Ground-space overlaps and the gap of a 4-state chain with a matrix-product ground state

On an infinite chain with the states |0⟩, |1⟩, |2⟩, |3⟩, Ω has amplitudes ⋯A(s₁)A(s₂)⋯, where
A(0) = [[0,1], [1,1]]
A(1) = [[1,0], [1,0]]
A(2) = [[1,−1], [1,0]]
A(3) = [[1,1], [1,−1]]
In H = Σhᵢ, each h projects 2 adjacent sites on the kernel of their density matrix in Ω. Bound the bulk gap Δ.

All bounds are rounded outwards (lower ones down, upper ones up). Percentages come from the printed bounds.

The entries of A(s₁)A(s₂) give the 2-site states that occur in Ω:
(1,1): |00⟩ + |01⟩ + |02⟩ + |03⟩ + |11⟩ + |12⟩ + |13⟩ − |20⟩ + |30⟩ + 2|31⟩ + 2|32⟩ + 2|33⟩
(1,2): |00⟩ − |03⟩ + |10⟩ − |12⟩ + |13⟩ − |22⟩ + 2|23⟩ + 2|30⟩ − |32⟩
(2,1): |00⟩ + 2|01⟩ + 2|02⟩ + 2|03⟩ + |11⟩ + |12⟩ + |13⟩ + |21⟩ + |22⟩ + |23⟩ − |30⟩
(2,2): 2|00⟩ − |02⟩ + |10⟩ − |12⟩ + |13⟩ + |20⟩ − |22⟩ + |23⟩ − |32⟩ + 2|33⟩
They span 4 of 16 dimensions. Products of length 1 span all 2×2 matrices and 2 sites have exactly 4 zero-energy states. So on any longer stretch those differ only by their end indices, and Ω is the infinite chain's only one.

Lower bounds. Let εₘ be the least nonzero level of m consecutive terms with open ends. Terms more than 1 apart commute, so their products are ≥ 0, and ‖h‖ ≤ 1. Squaring the block and adding its translates, as Knabe did, then gives Δ ≥ (mεₘ − 1)/(m − 1). Gosset and Mozgunov's weights j(m + 1 − j) on the terms give (25/21)(ε₄ − 1/5) at m = 4. A semidefinite program also finds a γ for which H² − γH splits into positive m-term pieces and positive distant products, so Δ ≥ γ.
m | largest matrix | εₘ ≥ | Knabe | Gosset–Mozgunov | unknowns in the program | γ | seconds
2 | 64 | 0.3002 | none | none | 78 | fails (≈ −0.040) | 0.04
3 | 256 | 0.2999 | none | none | 1830 | 0.2772 | 3
4 | 1024 | 0.2962 | 0.0616 | 0.114 | – | not run | 0.7

The transfer map E(X) = ΣA(s)XA(s)ᵀ is [[3,0,0,3], [3,−1,1,0], [3,1,−1,0], [4,0,0,2]] on X₁₁,X₁₂,X₂₁,X₂₂. From (x + 2)(x + 1)x(x − 6) = 0 its top eigenvalue is λ = 6, with left eigenvector L = diag(4, 3) and right R = [[2,1], [1,2]]. The next in modulus is −2, so the correlation length is 0.910.

Inner products of n-site ground states are entries of Eⁿ:
E²: [[21,0,0,15], [9,2,−2,9], [9,−2,2,9], [20,0,0,16]]
E³: [[123,0,0,93], [63,−4,4,45], [63,4,−4,45], [124,0,0,92]]
E⁴: [[741,0,0,555], [369,8,−8,279], [369,−8,8,279], [740,0,0,556]]
E⁵: [[4443,0,0,3333], [2223,−16,16,1665], [2223,16,−16,1665], [4444,0,0,3332]]
They fix δ = ‖G_XY G_YZ − G_XYZ‖, where G projects on the zero-energy states of adjacent stretches X, Y, Z. Following Fannes, Nachtergaele and Werner, cover the chain by blocks XY of m terms, s = |X| = |Z| sites apart. Each is at least εₘ(1 − G), and those projectors add up to an operator with gap at least 1 − 2δ. Averaging over the s placements gives Δ ≥ (s/m)εₘ(1 − 2δ):
2+1+2 sites: δ ≤ 0.524, no bound
2+2+2 sites: δ ≤ 0.126, Δ ≥ (2/3)·0.2999·0.748 ≥ 0.149
3+2+3 sites: δ ≤ 0.125, Δ ≥ (3/4)·0.2962·0.75 ≥ 0.166
Nachtergaele's martingale method instead sorts an excitation by the leftmost site Z at which it leaves the ground space. If YZ has n sites and m terms, X is infinite and δ√n < 1, then Δ ≥ εₘ(1 − δ√n)²/m:
∞+2+1 sites: δ ≤ 0.129, δ√3 ≤ 0.224, Δ ≥ 0.3002·0.776²/2 ≥ 0.0903
∞+3+1 sites: δ ≤ 0.0412, δ√4 ≤ 0.083, Δ ≥ 0.2999·0.917²/3 ≥ 0.0840
∞+4+1 sites: δ ≤ 0.0137, δ√5 ≤ 0.031, Δ ≥ 0.2962·0.969²/4 ≥ 0.0695

One site has density matrix [[26,13,5,12], [13,14,10,15], [5,10,14,3], [12,15,3,30]]/84. A single mode Σₓe^(ikx)(Oₓ − ⟨O⟩)Ω is orthogonal to Ω, so Δ is at most its energy f/S, where f and S are the Fourier sums over all x of ⟨O₀†HOₓ⟩ and of the connected Cₓ = ⟨O₀†Oₓ⟩. Cₓ and S come from unrounded values. The 9 best distinct bounds from the |s⟩⟨t|, with k the best multiple of π/2 or π/3 for each O:
O | ⟨O⟩ | C₀, C₁, C₂ | f | k | S | Δ ≤
|0⟩⟨1| | 13/84 | 0.143, −29/7056, −5/10584 | 0.1768 + 0.03294 cos k | π | 769/5040 | 0.943
|0⟩⟨2| | 5/84 | 0.163, −137/7056, −67/7056 | 0.218 − 0.0320 cos k | 2π/3 | 73/372 | 1.20
|0⟩⟨3| | 1/7 | 33/98, −23/441, 0.0275 | 0.43471 − 0.022748 cos k | π | 0.52103 | 0.878
|2⟩⟨1| | 5/42 | 269/1764, −29/3528, 29/21168 | 0.199 + 0.0176 cos k | π | 6/35 | 1.06
|2⟩⟨3| | 1/28 | 279/784, −15/784, 29/21168 | 0.468 + 0.0385 cos k | π | 111/280 | 1.09
|3⟩⟨0| | 1/7 | 85/294, −23/441, 0.0275 | 0.2376 + 0.0002655 cos k | π | 0.4734 | 0.502
|3⟩⟨1| | 5/28 | 317/2352, 37/2352, −19/10584 | 0.152 + 0.0135 cos k | 0 | 0.163 | 1.02
|3⟩⟨2| | 1/28 | 389/2352, −15/784, 29/21168 | 0.16527 − 0.024814 cos k | π | 173/840 | 0.923
|3⟩⟨3| | 5/14 | 45/196, −29/1764, 25/5292 | 0.295 + 0.000721 cos k | π | 23/84 | 1.08
Optimizing a plane wave of one tensor that replaces the A's on 1, 2, 3, 4 sites (12, 48, 192, 768 parameters, 2 s) gives Δ ≤ 0.308, 0.2822, 0.2819, 0.2819 at k = π.

So 0.2772 ≤ Δ ≤ 0.2819, a width of 1.7% of the upper bound. Overlapping blocks reach 59% of the upper bound, and the martingale method 32%.